Barta's bound for the XXZ model on a 16-site fragment of the body-centred cubic lattice

For 16 spins 1/2, H = Σ (SᵢˣSⱼˣ + SᵢʸSⱼʸ + 0.5 SᵢᶻSⱼᶻ) over 28 bonds: 1–3, 1–4, 2–5, 2–6, 3–7, 3–8, 3–9, 4–7, 4–9, 5–8, 5–10, 6–8, 6–9, 6–10, 7–11, 7–12, 8–11, 8–13, 8–14, 9–11, 9–12, 9–14, 10–13, 10–14, 11–15, 12–15, 13–16, 14–16. Bound the lowest energy E with total Sᶻ = 0, and the step from E to the lowest energy with Sᶻ = 1.

Bounds are rounded outwards (lower ones down, upper ones up) unless marked “about”, and the stars' minima are rounded down. Errors and the step's range come from the printed bounds.

Rotating the sublattice {1,2,7,8,9,10,15,16} by π about z (Marshall) makes every exchange element −1/2, so E ≥ min Hψ/ψ for any ψ > 0 on the 12,870 configurations with 8 spins down. If a counts antiparallel bonds, ψ = 1 has Hψ/ψ = 3.5 − 0.75a. As a is at most 28 and averages 28×2×8×8/(16×15) = 224/15, −17.5 ≤ E ≤ −7.700.

Take ψ = tᵃ with t = 1.16. Exchanging an antiparallel bond's spins adds −½t^(the change in a) to the diagonal energy. The worst configuration at each a:
a | configurations | down spins of the worst | Hψ/ψ
28 | 2 | {3,4,5,6,11,12,13,14} | −3.5 − ½(4t⁻³ + 4t⁻⁴ + 4t⁻⁵ + 4t⁻⁶ + 4t⁻⁷ + 8t⁻⁸) ≥ −9.587
25 | 8 | {2,3,4,6,11,12,13,14} | −2.75 − ½(t³ + t⁻² + 4t⁻³ + 5t⁻⁴ + 3t⁻⁵ + 6t⁻⁶ + 2t⁻⁷ + 3t⁻⁸) ≥ −9.321
24 | 10 | {1,5,6,7,9,13,14,15} | −2.5 − ½(8t⁻² + 8t⁻³ + 4t⁻⁴ + 4t⁻⁵) ≥ −10.093
23 | 40 | {1,5,6,7,11,12,13,14} | −2.25 − ½(t² + t + 1 + 3t⁻¹ + 2t⁻² + 2t⁻³ + 5t⁻⁴ + 4t⁻⁵ + 4t⁻⁶) ≥ −9.834
22 | 68 | {2,3,4,8,10,11,12,14} | −2 − ½(t² + t + 1 + 2t⁻¹ + 5t⁻² + 4t⁻³ + 4t⁻⁴ + 4t⁻⁵) ≥ −9.811
21 | 104 | {2,3,4,8,11,12,13,14} | −1.75 − ½(t⁴ + t³ + t + 2 + 2t⁻¹ + 3t⁻² + 2t⁻³ + 5t⁻⁴ + 4t⁻⁵) ≥ −9.967
20 | 226 | {1,5,6,7,8,13,14,15} | −1.5 − ½(4t² + 4t⁻¹ + 4t⁻² + 4t⁻³ + 4t⁻⁴) ≥ −9.788
19 | 456 | {1,2,7,8,10,11,12,14} | −1.25 − ½(3t² + 2t + 2 + 4t⁻¹ + 5t⁻² + 3t⁻³) ≥ −9.972
18 | 764 | {1,2,7,8,11,12,13,14} | −1 − ½(2t² + 4t + 6 + 4t⁻¹ + 2t⁻²) ≥ −10.133
17 | 1280 | {1,5,6,8,9,11,12,13} | −0.75 − ½(t⁴ + 3t² + 3t + 4 + 5t⁻¹ + t⁻²) ≥ −9.941
16 | 1870 | {3,4,5,6,8,9,12,13} | −0.5 − ½(4t⁴ + 2t + 4 + 6t⁻¹) ≥ −9.868
15 | 2264 | {2,3,4,6,8,9,12,13} | −0.25 − ½(3t⁴ + 2t² + 5t + 2 + 3t⁻¹) ≥ −9.505
14 | 2348 | {2,3,4,6,8,9,11,13} | −½(t⁵ + 3t⁴ + t³ + t² + 3t + 3 + 2t⁻¹) ≥ −9.322
13 | 1688 | {1,3,5,7,8,10,12,13} | 0.25 − ½(t⁶ + 3t³ + 6t² + 3t) ≥ −9.087
12 | 1022 | {1,3,5,7,8,11,13,15} | 0.5 − ½(4t⁶ + 8t) ≥ −9.013
11 | 424 | {1,3,4,5,7,8,11,13} | 0.75 − ½(2t⁶ + t⁵ + t⁴ + t³ + 2t² + 4t) ≥ −8.088
10 | 172 | {1…5,7,8,11} | 1 − ½(2t⁵ + 2t⁴ + 2t³ + 4t²) ≥ −7.164
9 | 72 | {1,2,3,4,6,7,9,11} | 1.25 − ½(t⁶ + 2t⁴ + 3t³ + 3t²) ≥ −6.139
8 | 50 | {1,2,3,4,6,7,9,12} | 1.5 − ½(2t⁶ + 4t⁴ + 2t³) ≥ −6.119
4 | 2 | {1,3,4,7,9,11,12,15} | 2.5 − ½(4t⁶) ≥ −2.373
So E ≥ −10.133. Raising t worsens the row a = 18, and lowering it a = 24. Numerically, those values of a hold 13% and 2.3% of the true state's weight.

For comparison, a star of d bonds with Sᶻ = m has its lowest level at −Δ/4 − ½√((d+1)²/4 + (Δ² − 1)m²) if |m| ≤ (d − 1)/2, where Δ = 0.5 is the zz coupling. Its polarized states, at Δd/4, lie higher. H is the sum of the stars of 2, 4 and 6 bonds around {1,2,7,8,9,10,15,16}, with the minima −0.125 − ½√(1.5² − 0.75×0.5²), −0.125 − ½√(2.5² − 0.75×0.5²) and −0.125 − ½√(3.5² − 0.75×0.5²), so E ≥ −4×0.844 − 2×1.357 − 2×1.862 = −9.814.

The eigenvector certifies −8.86474 ≤ E ≤ −8.86473. Barta's and Rayleigh's bounds, each optimized, with parameters counted after symmetry and errors relative to that upper end:
  tᵃ (1 parameter, 0.1 s): −10.130 (14%) and −8.560 (3.4%)
  a factor per bond (7 parameters, 0.2 s): −9.558 (7.8%) and −8.711 (1.7%)
  + pairs at distance 2 (19 parameters, 0.4 s): −9.238 (4.2%) and −8.827 (0.43%)
  + all pairs (26 parameters, 0.6 s): −9.179 (3.5%) and −8.850 (0.17%)
Rayleigh's best t is about 1.194, and at its unrounded value Barta's bound is about −10.3.

With 7 spins down, such functions give [−8.944, −8.605]. So by them alone the step lies between −8.944 + 8.85 = −0.094 and −8.605 + 9.179 = 0.574, which doesn't even show its sign. That sector's eigenvector certifies [−8.61609, −8.61608], and the two eigenvectors narrow the difference to [0.24864, 0.24866].